Free energy of the spin-1 Ising antiferromagnet in a field on the stacked checkerboard lattice

The infinite stacked checkerboard lattice has sites A and B in each cell (x,y,z). The bonds are A–A(1,0,0), A–A(0,0,1), A–B, A–B(1,0,0), A–B(0,−1,0), A–B(1,−1,0), B–B(0,1,0), B–B(0,0,1) and their translates, where a bare letter means cell 0. Each site has a spin σ = +1, 0 or −1. The Boltzmann weight has a factor (4/5)^(σᵢσⱼ) for each bond and (3/2)^σᵢ for each site. Z sums these weights on a box of N sites with free boundaries. Bound p = lim (ln Z)/N, which is −βf per site.

Bounds are rounded outwards (lower ones down, upper ones up). Gaps and percentages come from the printed numbers.

Give the states +, 0, − independent probabilities (2/5, 1/3, 4/15) on every site. By Gibbs–Bogoliubov, p is at least any state's entropy plus its mean log weight, here 1.0852 + 0.0711 ln(4/5) + (2/15) ln(3/2), so p ≥ 1.1233.

Order the sites by z, then y, then x, then letter, and write the weight as a product of one factor W per site, which depends on that site and on a few earlier ones, its shield. Summing over the last site turns its W into a number R(shield), and so on backwards, so each site multiplies Z by between min R and max R. Moving a positive factor from some sites in one W to their translates in another leaves p unchanged, and can make R more even. Each site is numbered 0, and its shield 1, 2, … is the first k of its list.
A: A(−1,0,0), B(1,−1,0), B(0,−1,0), A(0,0,−1), B(2,−1,0), B(1,0,−1), A(1,0,−1), B(0,0,−1)
B: A, A(−1,0,0), B(0,−1,0), B(0,0,−1), B(−1,0,0), B(0,1,−1), A(0,1,−1), A(−1,1,−1)

With nothing moved, only the sites that interact with site 0 matter.
A: W = (4/5)^(σ₀σ₁ + σ₀σ₂ + σ₀σ₃ + σ₀σ₄) · (3/2)^σ₀. The 81 sums run from R(+++−) = 0.960 + 1 + 1.042 = 3.002 to R(−−−−) = 3.662 + 1 + 0.273 = 4.935.
B: W = (4/5)^(σ₀σ₁ + σ₀σ₂ + σ₀σ₃ + σ₀σ₄) · (3/2)^σ₀. The 81 sums run from R(+++−) = 0.960 + 1 + 1.042 = 3.002 to R(−−−−) = 3.662 + 1 + 0.273 = 4.935.
Hence, rounding outwards, 3.001 × 3.001 ≤ e^(2p) ≤ 4.936 × 4.936, and 1.098 ≤ p ≤ 1.597.

At k = 4, move factors from 1,3 of A to 0,2 of A; 2,3 of B to 0,2 of A; 1 of A to 0 of A; 1 of B to 0 of A; 2 of B to 0 of A and 4 of B to 0 of B.
A: W = (4/5)^(σ₀σ₁ + σ₀σ₂ + σ₀σ₃ + σ₀σ₄) · (3/2)^σ₀ · (12/11)^(σ₀σ₂ − σ₁σ₃) · (22/21)^(σ₀σ₂) · (36/37)^(σ₀ − σ₁) · (18/19)^σ₀ · (10/11)^σ₀. The 81 sums run from R(−+−+) = 1.281 + 0.892 + 0.621 = 2.794 to R(+−−−) = 1.927 + 1.121 + 0.652 = 3.700.
B: W = (4/5)^(σ₀σ₁ + σ₀σ₂ + σ₀σ₃ + σ₀σ₄) · (3/2)^σ₀ · (21/22)^(σ₂σ₃) · (19/18)^(−σ₀ + σ₁ + σ₄) · (11/10)^σ₂. The 81 sums run from R(−++−) = 1.3392 + 0.9424 + 0.6632 ≈ 2.945 to R(++−+) = 1.168 + 1.284 + 1.412 = 3.864.
Hence, rounding outwards, 2.793 × 2.944 ≤ e^(2p) ≤ 3.701 × 3.864, and 1.053 ≤ p ≤ 1.331.

Next, arbitrary moved factors are optimized for each side separately, the lower one by a local search. The upper bound is then the Markov entropy decomposition, which replaces the entropy per site by that of a site given its shield. Gaps are relative to Δ = p − 1.0986, the gain over uniformly random states, which is 0.0629 at the midpoint of the best bounds.
k | shield states | p ≥ | p ≤ | gap/Δ | time
4 | 162 | 1.130 | 1.198 | 108% | 0.2 s
5 | 486 | 1.132 | 1.192 | 95% | 0.3 s
6 | 1,458 | 1.136 | 1.190 | 86% | 1 s
7 | 4,374 | 1.141 | 1.184 | 68% | 3 s
8 | 13,122 | 1.154 | 1.169 | 24% | 13 s

Adding B(0,0,−1) for A and A(−1,1,−1) for B at k = 8 divides the gap by 2.9, while adding B(1,0,−1) for A and B(0,1,−1) for B at k = 6 removes 10% of it. The Bethe approximation, 1.1679, is not excluded by the bounds. At k = 5, the upper bound is 1.597 with nothing moved, 1.304 with one-site factors, 1.195 with pairs and 1.192 with triples, as with all factors.

The local distribution that attains the k = 8 upper bound has, uncertified, ⟨σᵢσⱼ⟩ = −0.088 and ⟨σᵢ⟩ = 0.116, against 0.018 and 0.133 in the product state. With the weight (3/2)^(σᵢ) changed to w^(σᵢ), the bounds on p are these.
w | product state ≥ | k = 5 ≥ | k = 5 ≤
8/7 | 1.101 | 1.109 | 1.173
5/4 | 1.106 | 1.115 | 1.177
4/3 | 1.111 | 1.120 | 1.181
3/2 | 1.123 | 1.132 | 1.192
5/3 | 1.138 | 1.146 | 1.205
2 | 1.171 | 1.178 | 1.235
3 | 1.280 | 1.288 | 1.335